Order of two Bloch levels at k = (1/2, 1/2, 1/2) in a body-centred tetragonal lattice with space group I4/mmm

A particle in the infinite continuum has H = −∇² + V, with

V = 0.6 C₁
C₁ = cos x cos z + cos y cos z

The coordinates are the phases bᵢ·r of the conventional cell's reciprocal basis, so ∇² = ∂x² + ∂y² + 0.75∂z², with energies in units of ħ²b₁²/2m. Reciprocal vectors G = (h, j, l) have integer entries with h + j + l even, and |G|² = h² + j² + 0.75l².

At Bloch vectors ±k, with k = (1/2, 1/2, 1/2), sector A is even under (x, y, z) → (y, x, z), and odd under (−x, y, z) and (x, y, −z). Sector B is even under (x, y, −z) and (−y, −x, z), and odd under (−x, y, z). Bound their lowest levels, E_A and E_B, and Δ = E_B − E_A.

Bounds are rounded outwards (lower ones down, upper ones up). Percentages and bounds on Δ come from the printed numbers.

Term by term, V ≥ v = −(0.6×2) = −1.2.

Sector A has symmetrized waves of kinetic energy 0.6875, 2.1875, 2.6875, …, of which six are needed.

function | kinetic energy t | mean square
f₁ = sin(x/2) sin(y/2) sin(z/2) | 0.6875 | 1/8
f₂ = sin(x/2) sin(y/2) sin(3z/2) | 2.1875 | 1/8
f₃ = sin(3x/2) sin(y/2) sin(z/2) + sin(x/2) sin(3y/2) sin(z/2) | 2.6875 | 1/4
f₄ = sin(3x/2) sin(y/2) sin(3z/2) + sin(x/2) sin(3y/2) sin(3z/2) | 4.1875 | 1/4
f₅ = sin(x/2) sin(y/2) sin(5z/2) | 5.1875 | 1/8
f₆ = sin(3x/2) sin(y/2) sin(5z/2) + sin(x/2) sin(3y/2) sin(5z/2) | 7.1875 | 1/4

C₁f₁ = (1/2) f₁ − (1/2) f₂ − (1/4) f₃ + (1/4) f₄
Vf₁ = 0.3 f₁ − 0.3 f₂ − 0.15 f₃ + 0.15 f₄
C₁f₂ = −(1/2) f₁ + (1/4) f₃ − (1/2) f₅ + (1/4) f₆
Vf₂ = −0.3 f₁ + 0.15 f₃ − 0.3 f₅ + 0.15 f₆

So f₁ has energy θ = 0.6875 + 0.3 = 0.9875, and squared couplings (after normalization) w₂ = 0.3² = 0.09, w₃ = 0.15²×2 = 0.045 and w₄ = 0.15²×2 = 0.045. Orthogonal to f₁ and f₂, H ≥ t + v ≥ 2.6875 − 1.2 = 1.4875. So E = 0.852 is a lower bound if the Schur complement of H − E on f₁ and f₂ is nonnegative. Each other function lowers that by at most the product of its couplings over t + v − E, which leaves 1/8 × [[a, b], [b, c]], with
a = 0.1355 − 0.045/0.6355 − 0.045/2.1355 ≥ 0.0436
c = 1.3355 − 0.045/0.6355 − 0.09/3.1355 − 0.045/5.1355 ≥ 1.2272
|b| = |−0.3 + 0.045/0.6355| ≤ 0.2292
As a > 0 and ac ≥ b², E_A ≥ 0.852. From above, f₁ + u f₂ has energy (0.9875 − 0.6 u + 2.1875 u²)/(1 + u²), and u = 0.24 gives E_A ≤ 0.917.

Sector B starts at t = 0.6875, 2.1875, 2.6875, …, of which six are needed.

function | t | mean square
g₁ = sin(x/2) sin(y/2) cos(z/2) | 0.6875 | 1/8
g₂ = sin(x/2) sin(y/2) cos(3z/2) | 2.1875 | 1/8
g₃ = sin(3x/2) sin(y/2) cos(z/2) + sin(x/2) sin(3y/2) cos(z/2) | 2.6875 | 1/4
g₄ = sin(3x/2) sin(y/2) cos(3z/2) + sin(x/2) sin(3y/2) cos(3z/2) | 4.1875 | 1/4
g₅ = sin(x/2) sin(y/2) cos(5z/2) | 5.1875 | 1/8
g₆ = sin(3x/2) sin(y/2) cos(5z/2) + sin(x/2) sin(3y/2) cos(5z/2) | 7.1875 | 1/4

C₁g₁ = −(1/2) g₁ − (1/2) g₂ + (1/4) g₃ + (1/4) g₄
Vg₁ = −0.3 g₁ − 0.3 g₂ + 0.15 g₃ + 0.15 g₄
C₁g₂ = −(1/2) g₁ + (1/4) g₃ − (1/2) g₅ + (1/4) g₆
Vg₂ = −0.3 g₁ + 0.15 g₃ − 0.3 g₅ + 0.15 g₆

Here θ = 0.6875 − 0.3 = 0.3875, and w₂ = 0.3² = 0.09, w₃ = 0.15²×2 = 0.045 and w₄ = 0.15²×2 = 0.045. Keeping g₁ and g₂, with E = 0.272 below 2.6875 − 1.2:
a = 0.1155 − 0.045/1.2155 − 0.045/2.7155 ≥ 0.0619
c = 1.9155 − 0.045/1.2155 − 0.09/3.7155 − 0.045/5.7155 ≥ 1.8463
|b| = |−0.3 − 0.045/1.2155| ≤ 0.3371
As a > 0 and ac ≥ b², E_B ≥ 0.272. From above, g₁ + u g₂ has energy (0.3875 − 0.6 u + 2.1875 u²)/(1 + u²), and u = 0.16 gives E_B ≤ 0.339.

So far −0.645 ≤ Δ ≤ −0.513, which already puts B lower. Now let P project on a sector's n functions of least kinetic energy, listed above or not. Ritz's upper bound ignores the rest. Schur's lower bound keeps the couplings to them, but lowers V to −1.2 among them. Aronszajn's lowers W = V + 1.2 ≥ 0 to WP(PWP)⁻¹PW, and also bounds the second level, which Temple's inequality needs.

sector | n | Ritz (upper) | Schur | Aronszajn | Temple | (upper − best lower)/splitting | time
A | 1 | 0.99 | 0.64 | 0.68 | 0.20 | 52% | 4 ms
A | 3 | 0.904 | 0.883 | 0.883 | 0.866 | 3.5% | 4 ms
A | 7 | 0.89037 | 0.88962 | 0.88964 | 0.88727 | 0.12% | 4 ms
A | 16 | 0.88976767 | 0.88976704 | 0.88976704 | 0.88976151 | 0.00011% | 5 ms
B | 1 | 0.39 | 0.21 | 0.24 | 0.15 | 25% | 4 ms
B | 3 | 0.313 | 0.291 | 0.292 | 0.280 | 3.5% | 4 ms
B | 7 | 0.29785 | 0.29726 | 0.29728 | 0.29602 | 0.096% | 4 ms
B | 16 | 0.29735508 | 0.29735449 | 0.29735450 | 0.29735117 | 9.8×10⁻⁵% | 5 ms

Hence −0.59241317 ≤ Δ ≤ −0.59241196, and B is lower. Among all the levels at this k (uncertified), E_A is band 4 and E_B is band 1.

First-order perturbation theory gives Δ = −0.6. Second order gives 0.9875 − 0.09/1.5 − 0.045/2 − 0.045/3.5 ≈ 0.89214 for A, which is provably too high, by about 0.40% of |Δ|. For B it gives 0.3875 − 0.09/1.5 − 0.045/2 − 0.045/3.5 ≈ 0.29214, which is provably too low, by about 0.88% of |Δ|.

Against E_A ≈ 0.889767, at n = 7 the Ritz value, 0.890365, is 0.000598 too high and the Schur bound, 0.889624, is 0.000143 too low. The omitted part of the state has mean kinetic energy 7.3 and mean potential 0.001 (uncertified), where the bound assumes −1.2. Giving every omitted function the least of their kinetic energies, 6.6875, makes the Schur bound 0.889525, which multiplies its error by 1.7.